Boundary terms in a cluster bound for the extended Hubbard model on the chain at n = 1

Spin-½ electrons move on an infinite one-dimensional lattice. The bonds are j–(j+1). Each site has two bonds.

  H = Σ_bonds [−t T_ij + V q_i q_j] + Σ_sites (U/2) q_i²,

with T_ij = Σ_σ (c†_iσ c_jσ + h.c.) and q_i = n_i − 1. Here t = 1, V = 3 and U = 3. There is n = 1 electron per site, and e is the ground-state energy per site.

Take 5 consecutive sites, numbered 1 to 5. Which equalities between the means of equivalent operators raise its lower bound on e most, once the weights of H's own terms are optimized?

Bounds are rounded outwards (lower ones down, upper ones up). Gaps and percentages come from the printed numbers.

Averaging a ground state over the lattice's symmetries keeps its energy and gives equivalent terms equal means. So if a cluster operator h has the same total coefficient, for each type of term, as one cell of H, then e = ⟨h⟩, which is at least the lowest level λ of h over all sectors of particle number and Sᶻ. Particle–hole symmetry makes a chemical potential unnecessary. A cluster's means refer to the lowest state of h, or to a mixture if there are several. The cluster has the bonds 12 23 34 45. Equal weights give
  h = −0.25(T_12 + T_23 + T_34 + T_45) + 0.3(q_1² + q_2² + q_3² + q_4² + q_5²) + 0.75(q_1 q_2 + q_2 q_3 + q_3 q_4 + q_4 q_5),
and e ≥ −1.91286. The largest sector has 100 states. Some of the means that should agree are (uncertified)
  q_1² 0.872, q_2² 0.838, q_3² 0.908;
  T_12 1.000, T_23 0.582;
  q_1 q_2 −0.829, q_2 q_3 −0.784.
The optimized weights round to
  h = −0.3(T_12 + T_45)/2 − 0.7(T_23 + T_34)/2 + 0.79(q_1² + q_5²)/2 + 0.37(q_2² + q_4²)/2 + 0.34 q_3² + 0.88(q_1 q_2 + q_4 q_5)/2 + 2.12(q_2 q_3 + q_3 q_4)/2.
With 0, 1, 2, … electrons the lowest levels are about 4.50, 1.80, −0.15, −0.97, −1.838, −1.837, −1.838, −0.97, −0.15, 1.80, 4.50. The proved minimum gives e ≥ −1.83827. A separate certificate, not shown, has less rounded coefficients, and its own minimum over all particle numbers gives −1.83820.

Upper bounds come from trial states. Uncorrelated sites, filled at random so as to minimize just the on-site terms, have energy 0. A Hartree–Fock state in a doubled cell (densities that differ by up to 1.80 on equivalent sites) gives e ≤ −1.82018. A matrix-product state of bond dimension 16 gives e ≤ −1.82395. A gap is the distance from a lower bound to −1.82395, relative to the energy 1.82395 gained over the uncorrelated sites.

If operators F and G are equivalent in the lattice, a multiple of F − G may be added to h, and the best one forces ⟨F⟩ = ⟨G⟩. Below, operators are averaged over the permutations generated by (1 5)(2 4). We write P_ij = c†_i↑ c†_i↓ c_j↓ c_j↑ + h.c., X_ij = Σ_σ (c†_iσ c_jσ + h.c.)(n_i,−σ − ½) and R_kij = c†_k↑ c†_k↓ (c_i↓ c_j↑ + c_j↓ c_i↑) + h.c. For the five types of operator whose means disagree most, among simple ones on up to three orbitals, imposing just the most violated relation gives
  P_23 − P_12, with mean 0.024: e ≥ −1.83764;
  R_213 − R_324, with mean 0.024: e ≥ −1.83767;
  R_124 − R_235, with mean 0.010: e ≥ −1.83816;
  q_2² T_45 − q_1² T_34, with mean 0.008: e ≥ −1.83795;
  X_24 − X_13, with mean 0.007: e ≥ −1.83710.
Each step below makes such trials and keeps the best, reoptimizing all coefficients.
step | F | G | ⟨F⟩, ⟨G⟩ before | both after | lower bound | its rise as a share of the starting gap
1 | X_24 | X_13 | −0.035, −0.042 | −0.039 | −1.83710 | 7.7%
2 | q_1² T_23 | q_3² T_12 | 0.593, 0.587 | 0.589 | −1.83674 | 2.5%
3 | q_2² T_45 | q_1² T_34 | 0.581, 0.573 | 0.577 | −1.83652 | 1.5%
4 | P_23 | P_12 | 0.065, 0.060 | 0.063 | −1.83648 | 0.3%
5 | R_124 | R_235 | −0.029, −0.033 | −0.031 | −1.83647 | 0.1%

At step 2 the largest mismatch, 0.010 between P_23 and P_12, would have gained 0.00011, against 0.00036 for the one kept.

Optimizing the weights of H's terms imposes 4 relations and gives −1.83820. Whole families, with S_i the spin at i, Y_ij = Σ_σ (c†_iσ c_jσ + h.c.)(n_i,−σ − n_j,−σ)² and S_ij = ½ c†_i σ c_j + h.c. (σ being the Pauli matrices), add to that:
family | more relations | lower bound | share of that gap closed
+ q_k² S_i·S_j | 6 | −1.83685 | 9.5%
+ X_ij | 2 | −1.83700 | 8.4%
+ q_k² T_ij | 4 | −1.83714 | 7.4%
+ q_i q_j | 1 | −1.83742 | 5.5%
+ P_ij | 2 | −1.83760 | 4.2%
+ R_kij | 2 | −1.83766 | 3.8%
+ S_i·S_j | 2 | −1.83767 | 3.7%
+ q_k T_ij | 2 | −1.83775 | 3.2%
+ S_k·S_ij | 2 | −1.83813 | 0.5%
+ the families on up to two orbitals together | 10 | −1.83603 | 15%
+ the families on up to three orbitals together | 26 | −1.83569 | 18%
The first eight families' largest mismatches at the optimized weights are q_1² S_3·S_4 −0.033 against q_2² S_4·S_5 −0.035; X_24 −0.035 against X_13 −0.042; q_2² T_45 0.583 against q_1² T_34 0.575; q_1 q_3 0.771 against q_2 q_4 0.767; P_23 0.074 against P_12 0.050; R_213 0.221 against R_324 0.197; S_2·S_3 −0.042 against S_1·S_2 −0.043; q_2 T_13 −0.030 against q_3 T_24 −0.036.
The families Y_ij and q_i² q_j², with three relations in all, gain next to nothing alone and have no row. The last row took 0.3 s from a warm start, and the five chosen relations reach 69% of its gain over their starting point.

The gap 0.01174 of the best bound splits among the terms of H by the difference of their uncertified means:
term | coefficient per site | mean in the bound | in the best trial state | part of the gap
q_i² | 1.5 | 0.88432 | 0.89861 | 0.0214
T_ij | −1 | 0.68143 | 0.62904 | 0.0524
q_i q_j | 3 | −0.82691 | −0.84761 | −0.0621

Result: −1.83569 ≤ e ≤ −1.82395, a gap of 0.64%. The lower bound comes from adding the families on up to three orbitals together, by a separate certificate that is not shown.